Lattice gas on the ruby lattice, with V₁, V₂ and V₄

The infinite ruby lattice has sites (−1,−1), (2,−1), (1,1), (3,1), (−1,2), (1,3), repeated with periods (5,0) and (0,5), with metric R² = x² + xy + y². Each site has an occupation n = 0 or 1, and H = Σ V nᵢnⱼ, counting each pair once, with couplings labelled by symmetry class.

class | R² | example | pairs per site
1 | 3 | (2,−1) to (1,1) | 1
2 | 4 | (1,1) to (3,1) | 1
4 | 9 | (−2,1) to (1,1) | 1

Bound the least energy per site E₀ at each density θ from 0 to 1/2, for (V₁, V₂, V₄) = (8, 3, 7), (−4, 3, 1) and (5, −1, 2).

With spatial averages θ = ⟨n⟩ and P = ⟨nᵢnⱼ⟩, the energy per site is E = V₁P₁ + V₂P₂ + V₄P₄. An inequality that holds in every state of a small cluster can be averaged over all the cluster's symmetry images. That makes it a linear constraint on these moments in any configuration, periodic or not. Below, a, b, c, … are the values on a cluster's sites, in order, and brackets give the classes of their pairs. Coexisting domains of two structures attain the chord between their points (θ, E). Kanamori's method proves a chord to be E₀ by writing E minus the chord as a sum of nonnegative terms.

For (8, 3, 7), E = 8P₁ + 3P₂ + 7P₄. A search of periodic cells suggests these structures, with moments (θ, P₁, P₂, P₄):
I: the empty lattice; (0, 0, 0, 0); E = 0
II: particles only where x ≡ 2, 3 mod 5 (6-site cell); (1/3, 0, 0, 0); E = 0
III: vacancies only where x + y ≡ 2, 3 mod 5 (6-site cell); (2/3, 1/3, 1/3, 1/3); E = 6

Chord I–II is exact, as E = 8P₁ + 3P₂ + 7P₄ ≥ 0.
On the equilateral triangle a (1,−2), b (−2,1), c (1,1) [all pairs in class 4], the integer N = a+b+c has ⟨N⟩ = 3θ and ⟨N²⟩ = 3θ + 6P₄, so (N−1)(N−2) ≥ 0 gives L₁ = 1 − 3θ + 3P₄ ≥ 0.
On the equilateral triangle a (1,1), b (3,1), c (1,3) [all pairs in class 2], (a+b+c−1)(a+b+c−2) ≥ 0 gives L₂ = 1 − 3θ + 3P₂ ≥ 0.
On (−2,1), (1,1), (−1,2) [ac, bc in class 1; ab in 4], (a+b+c−1)(a+b+c−2) ≥ 0 gives L₃ = 1 − 3θ + 2P₁ + P₄ ≥ 0.
Chord II–III is exact, as E − (18θ − 6) = L₁ + L₂ + 4L₃ ≥ 0.

So at chemical potential μ the ground state has θ = 1/3 for 0 < μ < 18. A linear program at fixed θ also bounds E₀, starting from the range that the one-site moment leaves each term alone (Fréchet's inequalities). At the θ of II these already give E₀ ≥ 0, which it attains. The L add nothing there.

For (−4, 3, 1), E = −4P₁ + 3P₂ + P₄. The candidates are:
I: θ = 0, E = 0
IV: particles only where x − y ≡ 0 mod 3 (18-site cell); (1/3, 1/3, 0, 1/3); E = −1
V: particles only where y ≡ 1, 2, 8, 9 mod 10 (12-site cell); (1/2, 1/2, 1/6, 1/2); E = −1

On (−2,1), (1,1) [in class 4], L₄ = ⟨a(1−b)⟩ = θ − P₄ ≥ 0.
On the sites of L₃, (a+b−c)(a+b−c−1) ≥ 0 gives L₅ = θ − 2P₁ + P₄ ≥ 0.
Chord I–IV is exact, as E + 3θ = L₄ + 2L₅ + 3P₂ ≥ 0.
Chord IV–V is exact, as E + 1 = L₂ + L₄ + 2L₅ ≥ 0.
So θ = 1/3 for −3 < μ < 0. At θ = 1/3 the linear program's bound, with Fréchet's inequalities always kept, drops from −1 to −4/3 without L₅. No other single L matters there.

For (5, −1, 2), E = 5P₁ − P₂ + 2P₄. The candidates are:
I: θ = 0, E = 0
VI: particles only at (−1,−3), (−3,−1), (−1,−1), (1,1), (3,1), (1,3), with periods (10,0), (0,10) (24-site cell); (1/4, 0, 1/4, 0); E = −1/4
VII: particles only at (−1,−3), (−3,−1), (−1,−1), (1,1), (3,1), (1,3), (−3,4), (3,6), with periods (10,0), (0,10) (24-site cell); (1/3, 0, 1/4, 0); E = −1/4
VIII: particles only at (−3,−6), (−1,−6), (2,−6), (4,−6), (6,−4), (8,−4), (−1,−3), (6,−2), (−3,−1), (−1,−1), (1,1), (3,1), (6,1), (8,1), (1,3), (6,3), (−3,4), (8,6), (−1,7), (4,7), with periods (15,0), (0,15) (54-site cell); (10/27, 0, 1/3, 1/9); E = −1/9
IX: particles only at (−1,−8), (4,−8), (11,−7), (−3,−6), (−1,−6), (2,−6), (4,−6), (−7,−4), (6,−4), (8,−4), (11,−4), (−1,−3), (6,−2), (11,−2), (−3,−1), (−1,−1), (−7,1), (1,1), (3,1), (6,1), (8,1), (11,1), (1,3), (6,3), (11,3), (−3,4), (−7,6), (−1,7), (4,7), (9,7), (−3,9), (−1,9), (2,9), (4,9), (7,9), (9,9), (−7,11), (11,11), with periods (20,0), (0,20) (96-site cell); (19/48, 0, 3/8, 3/16); E = 0
X: particles only where x ≡ 2, 4 mod 5 (6-site cell); (1/2, 0, 1/2, 1/2); E = 1/2

On (1,1), (3,1) [in class 2], L₆ = ⟨b(1−a)⟩ = θ − P₂ ≥ 0.
Chord I–VI is exact, as E + θ = L₆ + 5P₁ + 2P₄ ≥ 0.
On a (2,−1), b (4,−1), c (1,1), d (−1,2), e (4,2), f (1,3), g (2,4), add these lines, whose means follow the arrows:
  a − d → 0
  ac + cd + fg → 3P₁
  −(cf + eg) − 2ab → −4P₂
  2be + ad → 3P₄
  dg − ae → 0, in a further class 7, with R² = 19
Over 2⁷ states the least sum is −1, so L₇ = 1 + 3P₁ − 4P₂ + 3P₄ ≥ 0.
Chord VI–VII is exact, as E + 1/4 = (1/4)L₇ + (17/4)P₁ + (5/4)P₄ ≥ 0.
Chord VII–VIII is exact, as E − ((15/4)θ − 3/2) = (5/4)L₃ + (1/4)L₇ + (7/4)P₁ ≥ 0.
Chord VIII–IX is not proved: E − ((48/11)θ − 96/55) = (89/55)L₃ + (27/55)L₆ + (7/55)L₇ + (76/55)P₁ ≥ 0 falls 1/55 short.
Chord IX–X is not proved: E − ((24/5)θ − 48/25) = (47/25)L₃ + (21/25)L₆ + (1/25)L₇ + (28/25)P₁ ≥ 0 falls 1/50 short, at moments (2/5, 0, 2/5, 1/5) for which no structure was found.
So θ = 1/4 for −1 < μ < 0 and θ = 1/3 for 0 < μ < 15/4. This leaves out the structures next to an unproved chord. At θ = 1/2 the linear program's bound drops from 1/2 to −1/24 without L₃. No other single L matters there.

The searches whose results were kept took 0.2 s, with candidate clusters and inequalities already listed.